Counting the levels of FH⁹⁺ under −50/9 at R = 1.2

An electron in ℝ³ has H = −½Δ − 9/r_A − 1/r_B in atomic units, with A and B fixed 1.2 apart. How many states, not counting spin, lie below E = −50/9?

Intervals for energies are rounded outwards (lower ends down, upper ends up). The percentage comes from the printed numbers.

The united atom, of charge 10, has n < 3 there, or 1 + 4 = 5 states. The classical phase space holds 8.26. None of this is a proof.

With ξ = (r_A+r_B)/1.2, η = (r_B−r_A)/1.2 and axial angular momentum ±m, 2r_Ar_B(H + 50/9) splits into
X = −∂(ξ²−1)∂ + m²/(ξ²−1) + 4(ξ²−1) − 12ξ and Y = −∂(1−η²)∂ + m²/(1−η²) + 4(1−η²) − 9.6η.
Its positive prefactor keeps the number of negative directions, so each pair of eigenvalues with αᵢ + βⱼ < 0 is one level under −50/9, whose united-atom name has l = j+m and n = i+l+1. On Laguerre and Legendre series X and Y are diagonal plus squares. Dropping all squares gives αᵢ ≥ 4(2i+m+1) − m²/4 − 18 and βⱼ ≥ l(l+1) − 9.6. Keeping the squares among the first N and L coefficients raises these floors, and setting the other coefficients to zero gives ceilings. That brackets the number of levels at each m:
N | L | m=0 | m=1 | m≥2 | states | time
0 | 0 | 0–12 | 0–6 | 0–4 | 0–32 | 1 ms
2 | 3 | 3–9 | 1–3 | 0–1 | 5–17 | 3 ms
3 | 5 | 4 | 1 | 0 | 6 | 3 ms

Here are the eigenvalues, each certified to a unit in its last place, and the last β with which each α has a negative sum. All of them grow with m, so the first empty m ends the list.
m = 0: α = −10.6, −3.8, 6.4, …; β = −4.4, 4.7, 10.0, 14.9, …. −10.6 pairs up to 10.0 (1sσ to 3dσ); −3.8 pairs up to −4.4 (2sσ).
m = 1: α = −8.5, 0.5, …; β = 1.0, 8.8, …. −8.5 pairs up to 1.0 (2pπ).
m = 2: α = −6.0, …; β = 7.1, …. No sum is negative.
That makes exactly 4 + 2×(1) = 6 states.

Compared with the united atom, 3dσ has sunk below −50/9. As 6 > 5, merging the nuclei, which does bound the ground state from below, fails for excited ones. The last level in is 3dσ, in [−6.10, −6.09], and the first out is 3dπ, in [−5.39, −5.38]. Phase space was 38% too high.

At R = 2.4, X's last terms become 16(ξ²−1) − 24ξ, and Y's 16(1−η²) − 19.2η.
m = 0: α = −18.3, −3.9, 14.2, …; β = −9.9, 7.1, 19.4, …. −18.3 pairs up to 7.1 (1sσ, 2pσ); −3.9 pairs up to −9.9 (2sσ).
m = 1: α = −12.2, 4.2, …; β = −0.5, 14.6, …. −12.2 pairs up to −0.5 (2pπ).
m = 2: α = −6.0, …; β = 9.2, …. No sum is negative.
That makes exactly 3 + 2×(1) = 5 states. From R = 1.2, the list loses 3dσ.

At R = 4.8, X's last terms become 64(ξ²−1) − 48ξ, and Y's 64(1−η²) − 38.4η.
m = 0: α = −34.1, −4.0, 30.1, …; β = −21.1, 11.8, 40.5, …. −34.1 pairs up to 11.8 (1sσ, 2pσ); −4.0 pairs up to −21.1 (2sσ).
m = 1: α = −20.1, 12.1, …; β = −3.6, 27.3, …. −20.1 pairs up to −3.6 (2pπ).
m = 2: α = −6.0, …; β = 13.9, …. No sum is negative.
That makes exactly 3 + 2×(1) = 5 states. From R = 1.2, the list loses 3dσ.